Sturm sequences for a biaxial spin 7 in a field

A spin 7 has H = D(Sᶻ)² + bSᶻ + g[(S⁺)² + (S⁻)²]/2, in the sector of odd Sᶻ. Enclose the two lowest levels E₀ and E₁ for
  (a) D = −2, b = −1, g = 3
  (b) D = 3, b = 2, g = 1
  (c) D = −2, b = 8, g = 1
  (d) D = 3, b = −1, g = 1

Bounds are rounded outwards (lower ones down, upper ones up), and square roots are rounded up. Percentages come from the rounded numbers as printed, and are rounded up.

(a) In the states with Sᶻ = 2k − 7, for k = 0 to 7, H is tridiagonal, and the squared element from k to k + 1 is cₖ = g²(k + 1)(2k + 1)(7 − k)(13 − 2k). The diagonal is d = (−91, −45, −15, −1, −3, −21, −55, −105), and c = (819, 3564, 6075, 7056, 6075, 3564, 819). With √c ≤ (28.7, 59.7, 78, 84, 78, 59.7, 28.7), Gershgorin gives E₀ ≥ −165. Gaussian elimination writes H − E as a sum of squares, weighted by the pivots q₀ = d₀ − E and qₖ₊₁ = dₖ₊₁ − E − cₖ/qₖ. By Sylvester's law of inertia, as many are negative as there are levels below E. They are exact fractions, shown rounded:
E | pivots (rounded) | levels below E
−153 | 62.00, 94.79, 100.40, 91.49, 72.88, 48.64, 24.73, 14.88 | 0
−152 | 61.00, 93.57, 98.91, 89.58, 70.23, 44.50, 16.92, −1.41 | 1
−127 | 36.00, 59.25, 51.85, 8.83, −675.02, 115.00, 41.01, 2.03 | 1
−126 | 35.00, 57.60, 49.13, 1.34, −5158.92, 106.18, 37.43, −0.88 | 2
So −153 < E₀ < −152 and −127 < E₁ < −126. E₁ − E₀ is 26 to within 3.9%.

(b) The diagonal is d = (133, 65, 21, 1, 5, 33, 85, 161), and c = (91, 396, 675, 784, 675, 396, 91). With √c ≤ (9.6, 19.9, 26, 28, 26, 19.9, 9.6), Gershgorin gives E₀ ≥ −53.
E | pivots (rounded) | levels below E
−37 | 170.00, 101.46, 54.10, 25.52, 11.28, 10.17, 83.06, 196.90 | 0
−36 | 169.00, 100.46, 53.06, 24.28, 8.71, −8.52, 167.48, 196.46 | 1
−1 | 134.00, 65.32, 15.94, −40.35, 25.43, 7.46, 32.88, 159.23 | 1
0 | 133.00, 64.32, 14.84, −44.48, 22.63, 3.17, −39.97, 163.28 | 2
So −37 < E₀ < −36 and −1 < E₁ < 0. E₁ − E₀ is 36 to within 2.8%.

(c) The diagonal is d = (−154, −90, −42, −10, 6, 6, −10, −42), and c = (91, 396, 675, 784, 675, 396, 91). With √c ≤ (9.6, 19.9, 26, 28, 26, 19.9, 9.6), Gershgorin gives E₀ ≥ −163.6.
E | pivots (rounded) | levels below E
−156 | 2.00, 20.50, 94.68, 138.87, 156.35, 157.68, 143.49, 113.37 | 0
−155 | 1.00, −26.00, 128.23, 139.74, 155.39, 156.66, 142.47, 112.36 | 1
−97 | −57.00, 8.60, 8.93, 11.45, 34.54, 83.46, 82.26, 53.89 | 1
−96 | −58.00, 7.57, 1.68, −315.52, 104.48, 95.54, 81.86, 52.89 | 2
So −156 < E₀ < −155 and −97 < E₁ < −96. E₁ − E₀ is 59 to within 1.7%.

(d) The diagonal is d = (154, 80, 30, 4, 2, 24, 70, 140), and c = (91, 396, 675, 784, 675, 396, 91). With √c ≤ (9.6, 19.9, 26, 28, 26, 19.9, 9.6), Gershgorin gives E₀ ≥ −52.
E | pivots (rounded) | levels below E
−37 | 191.00, 116.52, 63.60, 30.39, 13.20, 9.86, 66.85, 175.64 | 0
−36 | 190.00, 115.52, 62.57, 29.21, 11.16, −0.47, 944.26, 175.90 | 1
−1 | 155.00, 80.41, 26.08, −20.89, 40.54, 8.35, 23.56, 137.14 | 1
0 | 154.00, 79.41, 25.01, −22.99, 36.11, 5.31, −4.63, 159.65 | 2
So −37 < E₀ < −36 and −1 < E₁ < 0. E₁ − E₀ is 36 to within 2.8%.